Sums of squares for the gap of a 6-state chain with a matrix-product ground state

On an infinite chain with the states |0⟩, |1⟩, |2⟩, |3⟩, |4⟩, |5⟩, Ω has amplitudes ⋯A(s₁)A(s₂)⋯, where
A(0) = [[0,0,1], [−1,0,0], [0,0,0]]
A(1) = [[0,0,0], [0,0,0], [0,0,1]]
A(2) = [[0,0,0], [0,0,1], [−1,0,0]]
A(3) = [[0,1,0], [0,0,0], [0,0,0]]
A(4) = [[1,0,0], [0,1,0], [0,0,0]]
A(5) = [[0,0,0], [0,1,0], [0,0,0]]
In H = Σhᵢ, each h = P₁ + P₂ + 2P₃ + 2P₄ + P₅ + P₆ + 2P₇ acts on 2 adjacent sites. The P's project on the spans of these orthogonal vectors (squared norms in brackets):
P₁: φ₁ = |05⟩ (1); φ₂ = |10⟩ (1); φ₃ = |13⟩ (1); φ₄ = |14⟩ (1); φ₅ = |15⟩ (1); φ₆ = |25⟩ (1); φ₇ = |31⟩ (1); φ₈ = |33⟩ (1); φ₉ = |41⟩ (1); φ₁₀ = |51⟩ (1); φ₁₁ = |53⟩ (1)
P₂: φ₁₂ = |00⟩ + |21⟩ (2); φ₁₃ = |42⟩ − |52⟩ (2); φ₁₄ = |00⟩ − |21⟩ + |42⟩ + |52⟩ (4)
P₃: φ₁₅ = |01⟩ − |32⟩ (2); φ₁₆ = |04⟩ − |22⟩ (2); φ₁₇ = |04⟩ + |22⟩ − 2|50⟩ (6); φ₁₈ = 3|01⟩ + 2|04⟩ + 2|22⟩ + 3|32⟩ − 6|40⟩ + 2|50⟩ (66)
P₄: φ₁₉ = |02⟩ − |30⟩ (2); φ₂₀ = |03⟩ + |45⟩ (2); φ₂₁ = |54⟩ − |55⟩ (2); φ₂₂ = |03⟩ − |45⟩ + |54⟩ + |55⟩ (4); φ₂₃ = 2|02⟩ + |03⟩ + 2|30⟩ + 4|44⟩ − |45⟩ − |54⟩ − |55⟩ (28)
P₅: φ₂₄ = |11⟩ + |20⟩ (2)
P₆: φ₂₅ = |12⟩ − |24⟩ (2)
P₇: φ₂₆ = |34⟩ − |35⟩ (2); φ₂₇ = |34⟩ + |35⟩ − 2|43⟩ (6)
Bound the bulk gap Δ.

All bounds are rounded outwards (lower ones down, upper ones up). The percentage width comes from the printed bounds, as does the percentage after “at least”, which is rounded down.

The entries of A(s₁)A(s₂) give the 2-site states that occur in Ω:
(1,1): −|02⟩ − |30⟩ + |44⟩
(1,2): |34⟩ + |35⟩ + |43⟩
(1,3): |01⟩ + |32⟩ + |40⟩
(2,1): −|04⟩ − |22⟩ − |40⟩ − |50⟩
(2,2): −|03⟩ + |44⟩ + |45⟩ + |54⟩ + |55⟩
(2,3): −|00⟩ + |21⟩ + |42⟩ + |52⟩
(3,1): −|12⟩ − |24⟩
(3,2): −|23⟩
(3,3): |11⟩ − |20⟩
They span 9 of 36 dimensions. Products of length 2 span all 3×3 matrices and 3 sites have exactly 9 zero-energy states. So on any longer stretch those differ only by their end indices, and Ω is the infinite chain's only one.

The transfer map E(X) = ΣA(s)XA(s)ᵀ is [[1,1,1], [1,2,1], [1,0,1]] on X₁₁,X₂₂,X₃₃ and [[1,0,−1], [0,0,−1], [0,0,0]] on X₁₂,X₂₃,X₃₁ (likewise transposed). From x⁵(x − 1)³(x − 3) = 0 its top eigenvalue is λ = 3, with left eigenvector L = diag(1, 1, 1) and right R = diag(2, 3, 1). The next in modulus is 1, so the correlation length is 0.910.

Upper bound. Superpose, with phases zˣ = e^(ikx), the states in which site x has B in place of A, where B(0) = 2e₂₃, B(1) = −2e₁₃, B(2) = 2e₁₁, B(3) = 3e₂₂, B(4) = 2e₂₁, B(5) = 0 in matrix units eᵢⱼ. A term of H feels only the copies with B under it, and each φ with N ≠ 0 contributes:
φ | N = ⟨φ|BA + zAB⟩ | weight × tr(N†LNR)/‖φ‖²
φ₈ | 3ze₁₂ | 27
φ₉ | −2ze₁₃ | 4
φ₁₁ | 3ze₂₂ | 27
φ₁₂ | 2ze₃₃ | 2
φ₁₃ | 2ze₁₁ | 4
φ₁₄ | 2ze₁₁ − 2ze₃₃ | 3
φ₁₅ | (−1+2z)e₂₃ | 5 − 4 cos k
φ₁₆ | 2ze₃₁ | 8
φ₁₇ | −4ze₂₃ − 2ze₃₁ | 8
φ₁₈ | (3−2z)e₂₃ − 4ze₃₁ | 15/11 − (4/11) cos k
φ₁₉ | −2ze₁₃ + (1−2z)e₂₁ | 14 − 8 cos k
φ₂₁ | 2ze₂₁ | 8
φ₂₂ | 2ze₂₁ | 4
φ₂₃ | 4ze₁₃ + (−2+2z)e₂₁ | 16/7 − (8/7) cos k
φ₂₆ | 2ze₁₁ | 8
φ₂₇ | 2ze₁₁ + (2−6z)e₂₂ | 128/3 − 24 cos k
The sum 38881/231 − (2888/77) cos k, over λ²tr(LR) = 54, is the energy per site: 2747/1134 at k = 0. Copies 0,1,2,3 sites apart overlap by 17/6, 7/9, 7/27, 7/81, and the Fourier sum of all overlaps is the squared norm per site, 31/6. So Δ ≤ 0.469. The single mode Σₓe^(ikx)(Oₓ − ⟨O⟩)Ω with O = |1⟩⟨1| and k = 0 gives 221/220. Optimizing B on 1, 2 sites (45, 270 parameters, 0.2 s) gives Δ ≤ 0.337, 0.319 at k = 0.

Lower bounds. Let εₘ be the least nonzero level of m consecutive terms with open ends. Terms more than 1 apart commute, so their products are ≥ 0, and ‖h‖ ≤ 2. Squaring the block and adding its translates, as Knabe did, then gives Δ ≥ (mεₘ − 2)/(m − 1), which no length below makes positive. More flexibly, a semidefinite program makes Σᵢⱼhᵢhⱼ/(m − |i − j|) − γΣhᵢ/m + Y⊗1 − 1⊗Y ≥ 0 on the block, where Y acts on the excited states of m − 1 terms, within each class of strings that they connect. Over all translates Y cancels and only distant products are missing, so H² ≥ γH and Δ ≥ γ.
m | largest matrix | εₘ ≥ | unknowns in Y | γ | seconds
2 | 53 | 0.2878 | 47 | fails (≈ −0.065) | 0.2
3 | 384 | 0.3315 | 3403 | 0.298 | 33

What mattered at m = 3. Each version of that inequality is limited by a worst block state (uncertified), whose products at distance 0, 1, … add up to about the best γ, in units of its energy. With Y = 0 it has 14, 53, 33% of its energy on successive terms, whereas Y forces equal shares.
version | % of its energy in the leading parts of h | products by distance | γ
Y = 0 | P₁: 42, P₂: 23, P₄: 16, P₃: 15, the rest: 4 | 1.315, −1.473, 0.044 | none
no products beyond distance 1 | P₁: 43, P₄: 17, P₃: 14, P₂: 13, the rest: 13 | 1.349, −1.175 | 0.173
full | P₁: 52, P₄: 15, P₃: 14, P₂: 7, the rest: 12 | 1.305, −1.057, 0.051 | 0.298
The best trial state puts 52, 6, 16, 14, 5, 6, 1% of its energy in P₁, P₂, P₃, P₄, P₅, P₆, P₇.

So 0.298 ≤ Δ ≤ 0.319, a width of 6.6% of the upper bound. The level ε₃ exceeds Δ by at least 3.9%. A ring of 5 sites has gap 0.322 (uncertified), but these bounds are for the infinite chain.